Slowest relaxation of a stirred mixture of 3 species

N particles react by
2A ⇌ A + B, k = 3 forward, 1 back
2A ⇌ 2B, k = 9 forward, 1 back
A + B ⇌ 2B, k = 3 forward, 1 back
A + B ⇌ B + C, k = 1 forward, 1 back
B + C ⇌ 2C, k = 1 forward, 3 back
at rates k·nn′/N, or k·n(n − 1)/N for like reactants. Bound the master equation's least nonzero decay rate Δ, over all compositions, as N → ∞.

All bounds are rounded outwards (lower ones down, upper ones up). The percentage width comes from the printed bounds.

Write dp/dt = −Hp/N. Detailed balance holds at A:B:C = 1:3:1, so H is similar to a sum of positive terms hᵢⱼ, one for each pair of particles. Two particles: H = [[24,−1,−2,0,0], [−6,5,−2,−1,0], [−18,−3,4,0,0], [0,−1,0,2,−6], [0,0,0,−1,6]] on AA,AB,BB,BC,CC; and H = 0 on any other pair. So a pair term has norm at most 25.805.

Upper bounds. The fractions obey a′ = −21a² − 3ab + 3b² + bc, b′ = 21a² + 2ab − 3b² − bc + 3c², c′ = ab − 3c². Near an equilibrium, linear observables are eigenfunctions up to an error of order 1/√N, so each nonzero eigenvalue x of the linearized dynamics is at least Δ. Its matrix is minus the Jacobian. For example, by composition A:B:C,
1:3:1 has [[51,−16,−3], [−48,17,−3], [−3,−1,6]]/5, x(5x² − 74x + 99) = 0, so Δ ≤ (37 − √874)/5 ≤ 1.4874.

Lower bounds. H² sums products of pair terms that coincide (≥ 0), share one particle (T) or are disjoint (R ≥ 0). If T + tR ≥ κH for n particles and some fixed t, averaging over the n-subsets of N particles gives T + tR(n − 3)/(N − 3) ≥ κH(N − 2)/(n − 2). For large N the left side is at most H², so Δ ≥ κ/(n − 2). For n = 3, κ is the least generalized eigenvalue away from the zero mode. On the class of connected states on which H acts:
AAA,AAB,AAC,ABB,ABC,ACC,BBB,BBC,BCC,CCC: H = [[72,−2,0,−2,0,0,0,0,0,0], [−18,34,0,−4,−1,0,−6,0,0,0], [0,0,24,0,−1,0,0,−2,0,0], [−54,−12,0,14,0,0,−6,−2,0,0], [0,−2,−6,0,7,−6,0,−2,−2,0], [0,0,0,0,−1,6,0,0,0,0], [0,−18,0,−6,0,0,12,0,0,0], [0,0,−18,−2,−3,0,0,8,−6,0], [0,0,0,0,−1,0,0,−2,10,−18], [0,0,0,0,0,0,0,0,−2,18]], T = [[3474,−142,0,−110,1,0,24,4,0,0], [−1278,656,6,−68,−34,0,−90,8,2,0], [0,2,0,4,−2,6,0,−8,12,0], [−2970,−204,36,258,15,0,−66,−30,6,0], [18,−68,−12,10,22,−30,12,−8,−8,18], [0,0,6,0,−5,0,0,2,2,0], [648,−270,0,−66,18,0,114,6,0,0], [108,24,−72,−30,−12,18,6,42,−60,108], [0,2,36,2,−4,6,0,−20,86,−360], [0,0,0,0,1,0,0,4,−40,234]], κ = −1.544
That proves nothing.

Lower bounds on Δ as n grows. Knabe's version uses only the n-particle gap ε and the pair term's norm, and the other columns are κ/(n − 2):
n | largest matrix | gap ε of H ≥ | Knabe (ε − 25.805)/(n − 2) | t = 0 | t = 1 | t = 100 | seconds
3 | 10 | 2.052 | none | fails (≈ −1.5) | fails (≈ −1.5) | fails (≈ −1.5) | 0.01
4 | 15 | 3.327 | none | fails (≈ −0.23) | 0.401 | 1.37 | 0.02
5 | 21 | 4.651 | none | 0.406 | 0.708 | 1.462 | 0.03
7 | 36 | 7.419 | none | 0.620 | 0.951 | 1.475 | 0.03
10 | 66 | 11.73 | none | 0.747 | 1.10 | 1.4806 | 0.04
15 | 136 | 19.08 | none | 0.833 | 1.22 | 1.4834 | 0.1
25 | 351 | 33.91 | 0.352 | 0.894 | 1.32 | 1.4852 | 0.7

So 1.4852 ≤ Δ ≤ 1.4874, a width of 0.15% of the upper bound. A worst state (uncertified) at n = 25, t = 100 has mean composition 20:58:22%, against 20:60:20% for the best equilibrium above.